Three Coulomb attractions of strengths 4, 3 and 2 between masses 1, 4 and ∞

In the 3D continuum (ħ = 1), three particles with masses 1, 4 and ∞ have
H = p₁²/2 + p₂²/8 − 4/r₁₂ − 3/r₁₃ − 2/r₂₃.
E is the bottom of the spectrum, with particle 3 fixed.

Final and intermediate bounds are rounded outwards (lower ones down, upper ones up), with their coefficients rounded in the safe direction and the minima after the result to the nearest. Gaps come from the printed bounds.

1. Pairs. If the momentum k is conjugate to a separation r, then ak² − g/r is a hydrogen atom, so at least −g²/(4a). A sum of such terms is at least the sum of their minima. If each particle splits its kinetic energy equally among its pairs, they get a = 5/16, 1/4, 1/16, and E ≥ −(16/(5/16) + 9/(1/4) + 4/(1/16))/4 = −37.8.

2. Better shares. Each of these momenta is conjugate to its pair's separation, and is squared using p₃ as a name for −p₁ − p₂:
k₁₂ = 0.78p₁ − 0.22p₂, k₁₂² = 0.78p₁² + 0.22p₂² − 0.1716p₃²
k₁₃ = 0.9p₁ − p₃/10, k₁₃² = 0.9p₁² − 0.09p₂² + p₃²/10
k₂₃ = 2p₂/3 − p₃/3, k₂₃² = −2p₁²/9 + 2p₂²/3 + p₃²/3
The kinetic energy is at least 0.36k₁₂² + 0.269k₁₃² + 0.104k₂₃², term by term:
p₁²: 0.78·0.36 + 0.9·0.269 − (2/9)·0.104 ≤ 1/2
p₂²: 0.22·0.36 − 0.09·0.269 + (2/3)·0.104 ≤ 1/8
p₃²: −0.1716·0.36 + 0.1·0.269 + (1/3)·0.104 ≤ 0
So E ≥ −(16/0.36 + 9/0.269 + 4/0.104)/4 ≥ −29.10.

3. Local energy. The positive ψ = exp(−3.2r₁₂ − 3r₁₃ − 8r₂₃) cancels every 1/r, and by Barta's inequality E is at least the least value of
Hψ/ψ = −6.4 − 9/2 − 8 − 9.6·cos θ₁ − 6.4·cos θ₂,
where θᵢ is the triangle's angle at i. The cosine terms are largest on a line with particle 3 in the middle, where they give 9.6 + 6.4 = 16. So E ≥ −34.9.

4. A trial state. Any state's mean energy bounds E from above. Put r₁₂ = x + y, r₁₃ = x + z, r₂₃ = y + z, with volume r₁₂r₁₃r₂₃ dx dy dz. For the weight exp(−αx − βy − γz), let Π = αβγ. In units of 1/Π³, the overlap (the integral of 1) is 2(α + β + γ)(αβ + αγ + βγ) − 4Π, and the integral of 1/r₁₂ is 2α²β² + (α + β + γ)Π. By parts, ψ = e^(−F) has ⟨p²⟩ = ⟨∇²F⟩/2. Take ψ = exp(−r₁₂ − 3r₁₃/2 − 7r₂₃/2).
ψ² has (α, β, γ) = (5, 9, 10), Π = 450 and overlap 2·24·185 − 4·450 = 7080. 1/r₁₂ gives 2·45² + 10800 = 14850, 1/r₁₃ gives 2·50² + 10800 = 15800 and 1/r₂₃ gives 2·90² + 10800 = 27000.
Then p₁² gives 14850 + (3/2)·15800 = 38550 and p₂² gives 14850 + (7/2)·27000 = 109350. The kinetic energy is (1/2)·38550 + (1/8)·109350 = 131775/4 and the net attraction is 4·14850 + 3·15800 + 2·27000 = 160800.
Multiplying the exponents by λ gives ⟨H⟩ ≤ 4.6531λ² − 22.711λ. At λ ≈ 2.440, E ≤ −22.711²/(4·4.6531) ≤ −27.71.

Result: −29.10 ≤ E ≤ −27.71. Relative to the trial state's total binding, 27.71, the gaps are 36.4% (equal shares), 5.0% (tuned shares) and 25.9% (local energy). A large basis gives −27.88 (uncertified), 1.22 above the lower bound and 0.17 below the upper.

In the trial state at λ = 2.440, ⟨p₁²⟩ ≈ 32.417, ⟨p₂²⟩ ≈ 91.953 and ⟨p₃²⟩ ≈ 99.395. The pair terms of step 2 then average:
12: 0.36·28.459 − 4·5.1178 ≈ −10.23, against the minimum −11.11
13: 0.269·30.839 − 3·5.4452 ≈ −8.04, against the minimum −8.36
23: 0.104·87.230 − 2·9.3051 ≈ −9.54, against the minimum −9.62

Second case. Three particles with masses 1, 4 and ∞ have
H = p₁²/2 + p₂²/8 − 4/r₁₂ − 3/r₁₃ − 3/r₂₃.

1. Pairs. If each particle splits its kinetic energy equally among its pairs, they get a = 5/16, 1/4, 1/16, and E ≥ −(16/(5/16) + 9/(1/4) + 9/(1/16))/4 = −57.8.

2. Better shares. Each of these momenta is conjugate to its pair's separation, and is squared using p₃ as a name for −p₁ − p₂:
k₁₂ = 0.85p₁ − 0.15p₂, k₁₂² = 0.85p₁² + 0.15p₂² − 0.1275p₃²
k₁₃ = 0.94p₁ − 0.06p₃, k₁₃² = 0.94p₁² − 0.0564p₂² + 0.06p₃²
k₂₃ = 3p₂/4 − p₃/4, k₂₃² = −3p₁²/16 + 3p₂²/4 + p₃²/4
The kinetic energy is at least 0.343k₁₂² + 0.244k₁₃² + 0.116k₂₃², term by term:
p₁²: 0.85·0.343 + 0.94·0.244 − (3/16)·0.116 ≤ 1/2
p₂²: 0.15·0.343 − 0.0564·0.244 + (3/4)·0.116 ≤ 1/8
p₃²: −0.1275·0.343 + 0.06·0.244 + (1/4)·0.116 ≤ 0
So E ≥ −(16/0.343 + 9/0.244 + 9/0.116)/4 ≥ −40.28.

3. Local energy. The positive ψ = exp(−3.2r₁₂ − 3r₁₃ − 12r₂₃) cancels every 1/r, and by Barta's inequality E is at least the least value of
Hψ/ψ = −6.4 − 9/2 − 18 − 9.6·cos θ₁ − 9.6·cos θ₂,
where θᵢ is the triangle's angle at i. The cosine terms are largest on a line with particle 3 in the middle, where they give 9.6 + 9.6 = 19.2. So E ≥ −48.1.

4. A trial state. Take ψ = exp(−r₁₂/2 − r₁₃ − 3r₂₃).
ψ² has (α, β, γ) = (3, 7, 8), Π = 168 and overlap 2·18·101 − 4·168 = 2964. 1/r₁₂ gives 2·21² + 3024 = 3906, 1/r₁₃ gives 2·24² + 3024 = 4176 and 1/r₂₃ gives 2·56² + 3024 = 9296.
Then p₁² gives (1/2)·3906 + 4176 = 6129 and p₂² gives (1/2)·3906 + 3·9296 = 29841. The kinetic energy is (1/2)·6129 + (1/8)·29841 = 54357/8 and the net attraction is 4·3906 + 3·4176 + 3·9296 = 56040.
Multiplying the exponents by λ gives ⟨H⟩ ≤ 2.2924λ² − 18.906λ. At λ ≈ 4.124, E ≤ −18.906²/(4·2.2924) ≤ −38.98.

Result: −40.28 ≤ E ≤ −38.98. Relative to the trial state's total binding, 38.98, the gaps are 48.3% (equal shares), 3.3% (tuned shares) and 23.4% (local energy). A large basis gives −39.13 (uncertified).

In the trial state at λ = 4.124, ⟨p₁²⟩ ≈ 35.168, ⟨p₂²⟩ ≈ 171.23 and ⟨p₃²⟩ ≈ 183.98. The pair terms of step 2 then average:
12: 0.343·32.120 − 4·5.4347 ≈ −10.72, against the minimum −11.66
13: 0.244·34.439 − 3·5.8103 ≈ −9.03, against the minimum −9.22
23: 0.116·167.82 − 3·12.934 ≈ −19.33, against the minimum −19.40

Third case. Three particles with masses 1, 4 and ∞ have
H = p₁²/2 + p₂²/8 − 4/r₁₂ − 3/r₁₃ − 6/r₂₃.

1. Pairs. If each particle splits its kinetic energy equally among its pairs, they get a = 5/16, 1/4, 1/16, and E ≥ −(16/(5/16) + 9/(1/4) + 36/(1/16))/4 = −165.8.

2. Better shares. Each of these momenta is conjugate to its pair's separation, and is squared using p₃ as a name for −p₁ − p₂:
k₁₂ = 0.94p₁ − 0.06p₂, k₁₂² = 0.94p₁² + 0.06p₂² − 0.0564p₃²
k₁₃ = p₁, k₁₃² = p₁²
k₂₃ = 0.86p₂ − 0.14p₃, k₂₃² = −0.1204p₁² + 0.86p₂² + 0.14p₃²
The kinetic energy is at least 0.306k₁₂² + 0.227k₁₃² + 0.123k₂₃², term by term:
p₁²: 0.94·0.306 + 0.227 − 0.1204·0.123 ≤ 1/2
p₂²: 0.06·0.306 + 0.86·0.123 ≤ 1/8
p₃²: −0.0564·0.306 + 0.14·0.123 ≤ 0
So E ≥ −(16/0.306 + 9/0.227 + 36/0.123)/4 ≥ −96.16.

3. Local energy. The positive ψ = exp(−3.2r₁₂ − 3r₁₃ − 24r₂₃) cancels every 1/r, and by Barta's inequality E is at least the least value of
Hψ/ψ = −6.4 − 9/2 − 72 − 9.6·cos θ₁ − 19.2·cos θ₂,
where θᵢ is the triangle's angle at i. The cosine terms are largest on a line with particle 3 in the middle, where they give 19.2 + 9.6 = 28.8. So E ≥ −111.7.

4. A trial state. Take ψ = exp(−r₁₂/2 − 3r₁₃/2 − 7r₂₃).
ψ² has (α, β, γ) = (4, 15, 17), Π = 1020 and overlap 2·36·383 − 4·1020 = 23496. 1/r₁₂ gives 2·60² + 36720 = 43920, 1/r₁₃ gives 2·68² + 36720 = 45968 and 1/r₂₃ gives 2·255² + 36720 = 166770.
Then p₁² gives (1/2)·43920 + (3/2)·45968 = 90912 and p₂² gives (1/2)·43920 + 7·166770 = 1189350. The kinetic energy is (1/2)·90912 + (1/8)·1189350 = 776499/4 and the net attraction is 4·43920 + 3·45968 + 6·166770 = 1314204.
Multiplying the exponents by λ gives ⟨H⟩ ≤ 8.2621λ² − 55.933λ. At λ ≈ 3.385, E ≤ −55.933²/(4·8.2621) ≤ −94.66.

Result: −96.16 ≤ E ≤ −94.66. Relative to the trial state's total binding, 94.66, the gaps are 75.2% (equal shares), 1.6% (tuned shares) and 18.0% (local energy). A large basis gives −94.87 (uncertified).

In the trial state at λ = 3.385, ⟨p₁²⟩ ≈ 44.335, ⟨p₂²⟩ ≈ 580.01 and ⟨p₃²⟩ ≈ 602.92. The pair terms of step 2 then average:
12: 0.306·42.471 − 4·6.3274 ≈ −12.31, against the minimum −13.07
13: 0.227·44.335 − 3·6.6225 ≈ −9.80, against the minimum −9.91
23: 0.123·577.88 − 6·24.026 ≈ −73.08, against the minimum −73.17